A Delsarte–Yudin test of an eigenspace embedding of the truncated Witt graph as a ground state of 1/(r² + 2) on S²¹

N = 506 classical particles lie on the unit sphere in ℝ²², and r is the chord between two. The energy E sums 1/(r² + 2) over all 127765 pairs, and E₀ is its minimum. The candidate is the vertices of the truncated Witt graph, which is distance-regular with intersection array {15, 14, 12; 1, 1, 9}, projected on the eigenspace −8 of its adjacency matrix and normalized.

Bounds are rounded outwards (lower ones down, upper ones up). Unlike other decimals, differences from a bound (also as percentages) use its printed value, and shares of the slack are rounded so that they add up.

A vertex has 15, 210, 280 others at graph distances 1, 2, 3. The eigenvalue equation for the inner products t_i at distance i reads 15t₁ = −8, 1 + 14t₂ = −8t₁, t₁ + 2t₂ + 12t₃ = −8t₂, so they are −8/15, 7/30, −3/20. Their squares sum to 23 over all vertices, which confirms the dimension 506/23 = 22.

With t = x·y = 1 − r²/2, a pair has f(t) = 1/(4 − 2t). The zonal polynomials of S²¹ are P₁ = t, P₂ = (22t² − 1)/21, P₃ = (8t³ − t)/7, P₄ = (208t⁴ − 48t² + 1)/161, P₅ = (728t⁵ − 260t³ + 15t)/483, … Decimals are calculated from unrounded values, and then rounded.
t | partners n | f | P₂ | P₃ | P₄ | P₅
−8/15 | 15 | 15/76 | 169/675 | −328/3375 | 1313/50625 | 136/2278125
−3/20 | 280 | 10/43 | −101/4200 | 123/7000 | 11/70000 | −8277/2800000
7/30 | 210 | 15/53 | 89/9450 | −127/6750 | −2194/354375 | 13217/9112500
So E/N = ½ Σ n f = 22085375/346408. The candidate's structure factors S_k = 1 + Σ n P_k are S₁ = 0, S₂ = 0, S₃ = 23/45, S₄ = 299/2250, S₅ = 0.47778, so it's a 2-design. Any configuration's S_k are sums of squares, and for h = Σ c_k P_k,
2E/N = 506c₀ − h(1) + Σ n (f − h) + Σ_(k≥1) c_k S_k.
A bound needs h ≤ f and c₁, c₂, … ≥ 0.

Interpolating f at its own −8/15, −8/15, −3/20, −3/20, 7/30, 7/30 gives Newton coefficients 15/76, 225/2888, 1125/31046, 11250/667489, 0.0095401191, 0.0054000674, and h = 0.25293004 + 0.12906582 P₁ + 0.0631317 P₂ + 0.029298928 P₃ + 0.012121594 P₄ + 0.003582737 P₅. It proves E₀/N ≥ 63.74623, and misses the candidate by (c₃S₃ + c₄S₄ + c₅S₅)/2 ≈ 0.00915.

In an ideal 4-design, the 505 partners would have Σt = −1, Σt² = 22, Σt³ = −1, Σt⁴ = 15/8. Radau quadrature puts them at −1 and the roots of 24t² − 1, that is at −1, −0.2041, 0.2041, with weights 1, 252, 252. Let h touch f nearby. The divided differences of f at −1, −1/5, −1/5, 1/5, 1/5 are
order 0: 1/6, 5/22, 5/22, 5/18, 5/18
order 1: 5/66, 25/242, 25/198, 25/162
order 2: 25/726, 125/2178, 125/1782
order 3: 125/6534, 625/19602
order 4: 625/58806
Newton's products expand as
t + 1 = 1 + P₁
(t + 1)(t + 1/5) = 27/110 + (6/5) P₁ + (21/22) P₂
(t + 1)(t + 1/5)² = 57/550 + (113/200) P₁ + (147/110) P₂ + (7/8) P₃
(t + 1)(t + 1/5)²(t − 1/5) = 109/22000 + (51/500) P₁ + (2667/7150) P₂ + (21/20) P₃ + (161/208) P₄
So h = 0.25291183 + (20225/156816) P₁ + 0.062399976 P₂ + (4375/156816) P₃ + 0.0082266102 P₄. The slack f − h = (625/58806)(t + 1)(t + 1/5)²(t − 1/5)²/(2 − t) is nonnegative on [−1, 1). Hence E₀/N ≥ (506c₀ − h(1))/2 ≈ (506 × 0.25291183 − 3139/6534)/2, and
63.74648 ≤ E₀/N ≤ 63.75539.

These bounds differ by 0.00891, which is 8.0% of the 0.111 saved over random positions. Of the slack, 9.9% comes from t = −8/15, 2.0% from t = −3/20, 1.8% from t = 7/30, 80.1% from S₃ and 6.2% from S₄.

Lower degrees give 63.06 (degree 1, contacts at −0.002), 63.53 (degree 2, contacts at −1, 0.042) and 63.741 (degree 3, contacts at −0.231, 0.188).